Exactly solvable pieces for the spin-2 Heisenberg model on the frustrated bilayer J₁–J₂ square lattice, J = (1/4, 1, 3/4, 2/3, 2/3)

Spins 2 sit on the infinite frustrated bilayer J₁–J₂ square lattice. Its 2D cell has two sites (A1, A2), and A1(1,0) is A1 shifted by (1,0) cells. Each cell's 17 bonds form five symmetry classes:
class 1, J₁ = 1/4: A1–A1(1,0), A1–A1(0,1), A2–A2(1,0), A2–A2(0,1) (in a layer, making separate nets)
class 2, J₂ = 1: A1–A1(1,1), A1–A1(1,−1), A2–A2(1,1), A2–A2(1,−1) (in a layer, making separate nets)
class 3, J₃ = 3/4: A1–A2 (rungs, making dimers)
class 4, J₄ = 2/3: A1–A2(1,0), A1–A2(−1,0), A1–A2(0,1), A1–A2(0,−1) (diagonals between the layers, making separate nets)
class 5, J₅ = 2/3: A1–A2(1,1), A1–A2(1,−1), A1–A2(−1,1), A1–A2(−1,−1) (diagonals between the layers, making separate nets)
H = Σ J Sᵢ·Sⱼ counts each bond once, with ħ = 1. Bound the ground-state energy per site, e.

Decimal bounds are rounded outwards (lower ones down, upper ones up). Gaps and percentages come from the printed numbers.

Let cₖ be the mean of ⟨S·S⟩ over class k. The classes have 2, 2, 1/2, 2 and 2 bonds per site, so e = (1/2)c₁ + 2c₂ + (3/8)c₃ + (4/3)c₄ + (4/3)c₅. An operator inequality on a small piece, averaged over its symmetry copies, constrains c₁, c₂, c₃, c₄ and c₅ in any state. Minimizing e under such constraints gives a lower bound. A piece's sites are numbered as listed, and a sum of spins shares its letter with its quantum number.

Single bonds allow −6 ≤ c₁, c₂, c₃, c₄, c₅ ≤ 4, so e ≥ −133/4, with the optimum c = (−6, −6, −6, −6, −6).

Stars.
(a) On the nine-arm star {A1, A2, A2(1,0), A2(−1,0), A2(0,1), A2(0,−1), A1(1,1), A1(1,−1), A1(−1,1), A1(−1,−1)}, K = S₂+…+S₁₀ and T = S₁+K give S₁·K = (1/2)T(T+1) − (1/2)K(K+1) − 3, with minimum −38 at (K, T) = (18, 16) (next −36 at (17, 15), then −34 at (16, 14)). Its bonds 1–7, 1–8, 1–9, 1–10 (class 2), 1–2 (class 3) and 1–3, 1–4, 1–5, 1–6 (class 4) give 4c₂ + c₃ + 4c₄ ≥ −38, which the last optimum's −54 violates.
(b) The nine-arm star {A1, A2, A1(1,1), A1(1,−1), A1(−1,1), A1(−1,−1), A2(1,1), A2(1,−1), A2(−1,1), A2(−1,−1)} has the levels of (a). Its bonds 1–3, 1–4, 1–5, 1–6 (class 2), 1–2 (class 3) and 1–7, 1–8, 1–9, 1–10 (class 5) give 4c₂ + c₃ + 4c₅ ≥ −38, which the last optimum's −54 violates.
(c) On the twelve-arm star {A1, A2(1,0), A2(−1,0), A2(0,1), A2(0,−1), A1(1,1), A1(1,−1), A1(−1,1), A1(−1,−1), A2(1,1), A2(1,−1), A2(−1,1), A2(−1,−1)}, K = S₂+…+S₁₃ and T = S₁+K give S₁·K = (1/2)T(T+1) − (1/2)K(K+1) − 3, with minimum −50 at (K, T) = (24, 22) (next −48 at (23, 21), then −46 at (22, 20)). Its four class-2, four class-4 and four class-5 bonds give 4c₂ + 4c₄ + 4c₅ ≥ −50, which the last optimum's −72 violates.
(d) On the 13-arm star {A1, A2, A1(1,0), A1(−1,0), A1(0,1), A1(0,−1), A2(1,0), A2(−1,0), A2(0,1), A2(0,−1), A1(1,1), A1(1,−1), A1(−1,1), A1(−1,−1)}, K = S₂+…+S₁₄ and T = S₁+K give S₁·K = (1/2)T(T+1) − (1/2)K(K+1) − 3, with minimum −54 at (K, T) = (26, 24) (next −52 at (25, 23), then −50 at (24, 22)). Its four class-1, four class-2, one class-3 and four class-4 bonds give 4c₁ + 4c₂ + c₃ + 4c₄ ≥ −54, which the last optimum's −78 violates.
(e) The 13-arm star {A1, A2, A2(1,0), A2(−1,0), A2(0,1), A2(0,−1), A1(1,1), A1(1,−1), A1(−1,1), A1(−1,−1), A2(1,1), A2(1,−1), A2(−1,1), A2(−1,−1)} has the levels of (d). Its four class-2, one class-3, four class-4 and four class-5 bonds give 4c₂ + c₃ + 4c₄ + 4c₅ ≥ −54, which the last optimum's −78 violates.
By (a), (b), (c), (d) and (e), e = (1/24)(4c₂ + c₃ + 4c₄) + (1/6)(4c₂ + c₃ + 4c₅) + (1/8)(4c₂ + 4c₄ + 4c₅) + (1/8)(4c₁ + 4c₂ + c₃ + 4c₄) + (1/24)(4c₂ + c₃ + 4c₄ + 4c₅) ≥ −19/12 − 19/3 − 25/4 − 27/4 − 9/4 = −139/6, now at c = (−4, −9/2, −4, −4, −4).

Simplices.
(f) On the tetrahedron {A1, A2, A1(1,1), A2(1,1)}, T = S₁+S₂+S₃+S₄ gives S₁·S₂ + S₁·S₃ + S₁·S₄ + S₂·S₃ + S₂·S₄ + S₃·S₄ = (1/2)T(T+1) − 12, with minimum −12 at T = 0 (next −11 at 1, then −9 at 2). Its bonds 1–3, 2–4 (class 2), 1–2, 3–4 (class 3) and 1–4, 2–3 (class 5) give 2c₂ + 2c₃ + 2c₅ ≥ −12, which the last optimum's −25 violates.
(g) The tetrahedron {A1, A2(1,0), A2(0,−1), A1(1,−1)} has the levels of (f). Its bonds 1–4, 2–3 (class 2) and 1–2, 1–3, 2–4, 3–4 (class 4) give 2c₂ + 4c₄ ≥ −12, which the last optimum's −25 violates.
(h) On the 8-site simplex {A1, A2, A1(1,0), A1(0,−1), A2(1,0), A2(0,−1), A1(1,−1), A2(1,−1)}, T = S₁+…+S₈ gives (the sum of all pairs' products among S₁, S₂, S₃, S₄, S₅, S₆, S₇, S₈) = (1/2)T(T+1) − 24, with minimum −24 at T = 0 (next −23 at 1, then −21 at 2). Its eight class-1, four class-2, four class-3, eight class-4 and four class-5 bonds give 8c₁ + 4c₂ + 4c₃ + 8c₄ + 4c₅ ≥ −24, which the last optimum's −114 violates.
The new optimum also rests on pieces of an earlier kind.
(i) On the four-arm star {A1, A1(1,1), A1(1,−1), A1(−1,1), A1(−1,−1)}, K = S₂+S₃+S₄+S₅ and T = S₁+K give S₁·K = (1/2)T(T+1) − (1/2)K(K+1) − 3, with minimum −18 at (K, T) = (8, 6) (next −16 at (7, 5), then −14 at (6, 4)). Its four bonds of class 2 give 4c₂ ≥ −18, which the last optimum's −18 just meets.
(j) On the eight-arm star {A1, A1(1,1), A1(1,−1), A1(−1,1), A1(−1,−1), A2(1,1), A2(1,−1), A2(−1,1), A2(−1,−1)}, K = S₂+…+S₉ and T = S₁+K give S₁·K = (1/2)T(T+1) − (1/2)K(K+1) − 3, with minimum −34 at (K, T) = (16, 14) (next −32 at (15, 13), then −30 at (14, 12)). Its bonds 1–2, 1–3, 1–4, 1–5 (class 2) and 1–6, 1–7, 1–8, 1–9 (class 5) give 4c₂ + 4c₅ ≥ −34, which the last optimum's −34 just meets.
By (i), (j), (f), (g) and (h), e = (1/16)(4c₂) + (23/96)(4c₂ + 4c₅) + (1/16)(2c₂ + 2c₃ + 2c₅) + (5/24)(2c₂ + 4c₄) + (1/16)(8c₁ + 4c₂ + 4c₃ + 8c₄ + 4c₅) ≥ −9/8 − 391/48 − 3/4 − 5/2 − 3/2 = −673/48, now at c = (3/4, −9/2, 5/2, −3/4, −4).

Complete multipartite pieces gain nothing, as c = (3/4, −9/2, 5/2, −3/4, −4) still satisfies all 203 inequalities kept for these pieces, which aren't listed here.

Pieces with weighted inner bonds.
(k) On the 6-site piece {A1, A2, A1(1,0), A1(−1,0), A1(0,1), A1(0,−1)}, K = S₃+S₄, L = S₅+S₆, M = S₂+K+L and T = S₁+M give −S₁·M + S₂·K + S₂·L + K·L = −(1/2)T(T+1) + M(M+1) − (1/2)L(L+1) − (1/2)K(K+1), with minimum −24 at (K, L, M, T) = (4, 4, 1, 3) and (4, 4, 2, 4) (next −23 at (4, 4, 0, 2) and (4, 4, 3, 5)). Its four class-1, four class-2, one class-3 and four class-4 bonds, counted with their weights, give −4c₁ + 4c₂ − c₃ + 4c₄ ≥ −24, which the last optimum's −53/2 violates.
(l) On the four-triangle windmill {A1, A1(1,1), A2(1,1), A1(1,−1), A2(1,−1), A1(−1,1), A2(−1,1), A1(−1,−1), A2(−1,−1)}, K = S₂+S₃, L = S₄+S₅, M = S₆+S₇, N = S₈+S₉, P = K+L+M+N and T = S₁+P give 2S₁·P + S₈·S₉ + S₆·S₇ + S₄·S₅ + S₂·S₃ = T(T+1) − P(P+1) + (1/2)N(N+1) + (1/2)M(M+1) + (1/2)L(L+1) + (1/2)K(K+1) − 30, with minimum −52 at (K, L, M, N, P, T) = (3, 3, 3, 3, 12, 10), (3, 3, 3, 4, 13, 11), (3, 3, 4, 4, 14, 12), (3, 4, 4, 4, 15, 13) and (4, 4, 4, 4, 16, 14) (next −51), up to swapping like groups of sites. Its four class-2, four class-3 and four class-5 bonds, counted with their weights, give 8c₂ + 4c₃ + 8c₅ ≥ −52, which the last optimum's −58 violates.
By (i), (j), (h), (k) and (l), e = (1/16)(4c₂) + (5/24)(4c₂ + 4c₅) + (11/96)(8c₁ + 4c₂ + 4c₃ + 8c₄ + 4c₅) + (5/48)(−4c₁ + 4c₂ − c₃ + 4c₄) + (1/192)(8c₂ + 4c₃ + 8c₅) ≥ −9/8 − 85/12 − 11/4 − 5/2 − 13/48 = −659/48, now at c = (−1/8, −9/2, 4, −5/8, −4).

Trial states give upper bounds.
Put the whole cell up, reversing with each step along the second axis. Then 2 of 4, 4 of 4, 0 of 1, 2 of 4 and 4 of 4 bonds are antiparallel, so c = (0, −4, 4, 0, −4) and e ≤ −71/6 < −11.8333.
On each antiparallel bond of class 2, 4 or 5, with i up and j down, now apply exp(−2iθ SˣᵢSʸⱼ), and write s = sin θ, u = cos θ. These gates commute, and a partner of spin S shortens a site's mean spin by u^(2S). Summing 2S over a site's partners gives m = 40. With g = uᵐ⁻¹, a gated bond's ⟨S·S⟩ is multiplied by gᵢgⱼ + s(gᵢ + gⱼ), and any other's by u^(2S) for each partner that its ends don't share:
  c₁ = 2u⁴⁸ − 2u⁸⁰
  c₂ = −4u⁷⁸ − 8su³⁹
  c₃ = 4u¹⁶
  c₄ = 2u⁴⁸ − 2u⁷⁸ − 4su³⁹
  c₅ = −4u⁷⁸ − 8su³⁹
At s = 0.03, c ≈ (0.027995, −4.097797, 3.971291, −0.091654, −4.097797) and e ≤ −12.2782.

Each row keeps the pieces above it, except in the last column. Gaps run from the exact fractions above to the −12.2782 of the gated state, relative to its magnitude.
pieces added | inequalities kept for these pieces (the strongest for each left side) | e ≥ | gap | e ≥ from these and single bonds
single bonds | 10 | −33.2500 | 171% | −33.2500
stars | 34 | −23.1667 | 89% | −23.1667
simplices | 21 | −14.0209 | 14% | −15.8334
complete multipartite pieces | 203 | −14.0209 | 14% | −20.3750
pieces with weighted inner bonds | 79387 | −13.7292 | 12% | −13.7500
The last column also rests on:
  4c₂ + 2c₄ ≥ −28, from equal weights on the complete bipartite graph of 2 + 3 sites {A1, A1(2,0), A2(1,0), A1(1,1), A1(1,−1)}
  4c₂ + 4c₄ ≥ −36, from equal weights on the complete bipartite graph of 2 + 4 sites {A1, A2(1,0), A2(0,1), A2(0,−1), A1(1,1), A1(1,−1)}
  4c₁ + 3c₃ + 4c₄ + 2c₅ ≥ −26, from equal weights on the complete multipartite graph of 1 + 1 + 2 + 2 sites {A1, A2, A1(1,0), A1(0,1), A2(1,0), A2(0,1)}
  8c₂ + 8c₅ ≥ −68, from equal weights on the complete bipartite graph of 2 + 8 sites {A1, A2, A1(1,1), A1(1,−1), A1(−1,1), A1(−1,−1), A2(1,1), A2(1,−1), A2(−1,1), A2(−1,−1)}
  36c₁ + 18c₂ + 18c₃ + 36c₄ + 18c₅ ≥ −108, from weights 5 (3–4, 3–5, 3–6, 3–7, 3–8, 4–5, 4–6, 4–7, 4–8, 5–6, 5–7, 5–8, 6–7, 6–8, 7–8), 4 (1–3, 1–4, 1–5, 1–6, 1–7, 1–8, 2–3, 2–4, 2–5, 2–6, 2–7, 2–8) and 3 (1–2) on the 8-site simplex {A1, A1(1,1), A2, A1(1,0), A1(0,1), A2(1,0), A2(0,1), A2(1,1)}
  8c₂ + 4c₄ ≥ −39, from weights 1 (1–2, 1–3, 1–4, 1–5, 1–6, 1–7, 1–8, 1–9, 6–8, 6–9, 7–8, 7–9) on the 9-site piece {A1, A1(1,1), A1(1,−1), A1(−1,1), A1(−1,−1), A2(1,0), A2(−1,0), A2(0,1), A2(0,−1)}
  for simplices, e = (1/4)c₂ + (23/24)(−c₃) + (13/24)(2c₂ + 2c₃ + 2c₅) + (5/24)(2c₂ + 4c₄) + (1/16)(8c₁ + 4c₂ + 4c₃ + 8c₄ + 4c₅) ≥ −3/2 − 23/6 − 13/2 − 5/2 − 3/2 = −95/6
  for complete multipartite pieces, e = (1/24)(4c₂ + 2c₄) + (3/16)(4c₂ + 4c₄) + (1/8)(4c₁ + 3c₃ + 4c₄ + 2c₅) + (13/96)(8c₂ + 8c₅) ≥ −7/6 − 27/4 − 13/4 − 221/24 = −163/8
  for pieces with weighted inner bonds, e = (5/12)(−c₃) + (1/12)(−4c₁ + 4c₂ − c₃ + 4c₄) + (5/216)(36c₁ + 18c₂ + 18c₃ + 36c₄ + 18c₅) + (1/24)(8c₂ + 4c₄) + (11/96)(8c₂ + 4c₃ + 8c₅) ≥ −5/3 − 2 − 5/2 − 13/8 − 143/24 = −55/4
Of the inequalities kept in all rows together, 79627 aren't printed above, as no bound in the table needs them.

So −13.7292 ≤ e ≤ −12.2782. The gated state leaves slack 1.6088 in (i), 1.2176 in (j), 6.5935 in (h), 3.1589 in (k) and 2.3204 in (l). Multiplied by 1/16, 5/24, 11/96, 5/48 and 1/192, that is 7%, 17%, 52%, 23% and 1% of the gap of 1.4510. With e ≤ −12.2782, single bonds and the lettered inequalities force −1.867 ≤ c₁ ≤ 1.753; −4.500 ≤ c₂ ≤ −1.622; c₃ ≥ 0.764; −2.180 ≤ c₄ ≤ 1.117; c₅ ≤ −2.264.

Varying J₃ alone also uses:
  28c₂ + 7c₃ + 8c₅ ≥ −134, from weights 7 (1–2, 1–3, 1–4, 1–5, 1–6) and 2 (2–3, 2–4, 2–5, 2–6) on the 6-site piece {A1, A2, A1(1,1), A1(1,−1), A1(−1,1), A1(−1,−1)}
  12c₂ + 9c₃ + 12c₅ ≥ −72, from weights 3 (2–3, 4–5, 6–7) and 2 (1–4, 1–5, 1–6, 1–7, 2–4, 2–5, 2–6, 2–7, 3–4, 3–5, 3–6, 3–7) on the 7-site piece {A1(2,0), A1, A2, A1(1,1), A2(1,1), A1(1,−1), A2(1,−1)}
The bound is then a broken line:
J₃ | optimal c | e ≥
0 to 19/12 | (−1/8, −9/2, 4, −5/8, −4) | −731/48 + 2J₃
19/12 to 199/120 | (5/24, −9/2, 8/3, −5/8, −10/3) | −2041/144 + (4/3)J₃
199/120 to 2 | (17/40, −22/5, 2, −27/40, −31/10) | −3269/240 + J₃